16 bosons with linear and harmonic forces in 3D

In the 3D continuum (ħ = 1), 16 bosons have H = Σ pᵢ²/2 + Σ (rᵢⱼ + rᵢⱼ²/10), with 120 pairs. Bound the lowest energy E at zero total momentum.

Final and intermediate bounds are rounded outwards (lower ones down, upper ones up), with their coefficients rounded in the safe direction. Gaps come from the printed numbers.

1. Hall and Post's identity. At zero total momentum Σ pᵢ² = Σ (pᵢ − pⱼ)²/16, so H is 1/8 of a sum over pairs of h = −∇² + 8r + 0.8r².

2. A Coulomb envelope. Positive powers of r are convex in 1/r, so they lie above their tangents, and −∇² − g/r ≥ −g²/(2ℓ + 2)² at angular momentum ℓ.
Touching at r = 0.6, h ≥ −∇² + 10.464 − 3.2256/r ≥ 10.464 − 3.2256²/4 ≥ 7.862.
So E ≥ 15·7.862 = 117.93.

3. Local energies. If φu > 0 and Q = r(h − ε)(φu)/φ ≥ 0, then h ≥ ε at that angular momentum, by Barta's inequality. The polynomial u is the series solution of Q = 0, cut off and rounded down.
ε = 9.3, φ = exp(−2r − 0.35r²): Q = −ru″ − (2 − 4r − 1.4r²)u′ + (4 − 11.2r + 5.2r² + 0.31r³)u.
Then u = 1 + 2r gives Q ≥ 4.8r − 14.4r² + 10.7r³ + 0.62r⁴ ≥ r(r − 0.638)²(11.49 + 0.62r), term by term.
ε = 9.68, φ = exp(−2.7r − 0.35r²): Q = −ru″ − (2 − 5.4r − 1.4r²)u′ + (5.4 − 14.87r + 4.22r² + 0.31r³)u.
Then u = 1 + 2.7r + 2.38r² gives Q ≥ 0.01r + 6.407r² − 17.03r³ + 10.88r⁴ + 0.7378r⁵ ≥ r²(r − 0.729)²(11.95 + 0.7378r), term by term.
ε = 9.78, φ = exp(−3.3r − 0.35r²): Q = −ru″ − (2 − 6.6r − 1.4r²)u′ + (6.6 − 18.57r + 3.38r² + 0.31r³)u.
Then u = 1 + 3.3r + 4.16r² + 2.42r³ gives Q ≥ 0.03r + 0.047r² + 9.748r³ − 19.70r⁴ + 9.469r⁵ + 0.7502r⁶ ≥ r³(r − 0.937)²(10.87 + 0.7502r), term by term.
ε = 9.86, φ = exp(−3.7r − 0.35r²): Q = −ru″ − (2 − 7.4r − 1.4r²)u′ + (7.4 − 21.45r + 2.82r² + 0.31r³)u.
Then u = 1 + 3.7r + 5.551r² + 4.322r³ + 1.757r⁴ gives Q ≥ 0.004r + 0.0032r² + 0.00905r³ + 7.2553r⁴ − 13.940r⁵ + 6.2945r⁶ + 0.54467r⁷ ≥ r⁴(r − 0.99)²(7.37 + 0.54467r), term by term.
The first polynomial gives E ≥ 15·9.3 = 139.5, and the last E ≥ 15·9.86 = 147.9.

4. A trial state. With all 16 in exp(−r²/2), the relative motion has the oscillator energy 45/2, half of it kinetic, and Σ⟨rᵢⱼ⟩ = 120·2√(2/π) ≤ 191.50 and Σ⟨rᵢⱼ²⟩ = 120·3 = 360.

5. The upper bound. Stretching that state by t gives ⟨H⟩ ≤ 45/(4t²) + 191.5t + 36t². At t = 0.464, E ≤ 148.87.

Result: 147.9 ≤ E ≤ 148.87. Relative to the trial state's kinetic energy, (45/4)/0.464² ≈ 52.3, the gaps are 59.2% (Coulomb envelope), 17.9% (first polynomial) and 1.9% (last polynomial). The pair's numerical solution, which guided each ε, would give 148.54 (uncertified).

Second case. 16 bosons have H = Σ pᵢ²/2 + Σ (rᵢⱼ + rᵢⱼ²), with 120 pairs.

1. Hall and Post's identity. At zero total momentum Σ pᵢ² = Σ (pᵢ − pⱼ)²/16, so H is 1/8 of a sum over pairs of h = −∇² + 8r + 8r².

2. A Coulomb envelope.
Touching at r = 0.5, h ≥ −∇² + 14 − 4/r ≥ 14 − 4²/4 = 10.
So E ≥ 15·10 = 150.

3. Local energies.
ε = 13.0, φ = exp(−1.7r − 1.1r²): Q = −ru″ − (2 − 3.4r − 4.4r²)u′ + (3.4 − 9.29r + 0.52r² + 3.16r³)u.
Then u = 1 + 1.7r gives Q ≥ 2.27r − 7.80r² + 4.04r³ + 5.37r⁴ ≥ r(r − 0.49)²(9.30 + 5.37r), term by term.
ε = 13.28, φ = exp(−2.4r − 1.1r²): Q = −ru″ − (2 − 4.8r − 4.4r²)u′ + (4.8 − 12.44r − 2.56r² + 3.16r³)u.
Then u = 1 + 2.4r + 1.76r² gives Q ≥ 0.04r + 3.488r² − 9.391r³ + 3.078r⁴ + 5.561r⁵ ≥ r²(r − 0.59)²(9.63 + 5.561r), term by term.
ε = 13.41, φ = exp(−2.9r − 1.1r²): Q = −ru″ − (2 − 5.8r − 4.4r²)u′ + (5.8 − 15.22r − 4.76r² + 3.16r³)u.
Then u = 1 + 2.9r + 3.07r² + 1.44r³ gives Q ≥ 3.054r³ − 8.358r⁴ + 2.846r⁵ + 4.550r⁶ ≥ r³(r − 0.602)²(8.324 + 4.550r), term by term.
ε = 13.463, φ = exp(−4.1r − 1.1r²): Q = −ru″ − (2 − 8.2r − 4.4r²)u′ + (8.2 − 23.673r − 10.04r² + 3.16r³)u.
Then u = 1 + 4.1r + 7.261r² + 7.463r³ + 4.939r⁴ + 2.146r⁵ + 0.5620r⁶ gives Q ≥ 0.001r + 0.0053r² + 0.009547r³ + 0.014561r⁴ + 0.000893r⁵ + 2.6640r⁶ − 4.4061r⁷ + 1.1388r⁸ + 1.7759r⁹ ≥ r⁶(r − 0.73)²(3.73 + 1.7759r), term by term.
The first polynomial gives E ≥ 15·13.0 = 195, and the last E ≥ 15·13.463 ≥ 201.94.

4. A trial state. As in the last case.

5. The upper bound. Stretching that state by t gives ⟨H⟩ ≤ 45/(4t²) + 191.5t + 360t². At t = 0.367, E ≤ 202.30.

Result: 201.94 ≤ E ≤ 202.30. Relative to the trial state's kinetic energy, (45/4)/0.367² ≈ 83.5, the gaps are 62.6% (Coulomb envelope), 8.7% (first polynomial) and 0.43% (last polynomial). The pair's numerical solution would give 202.18 (uncertified).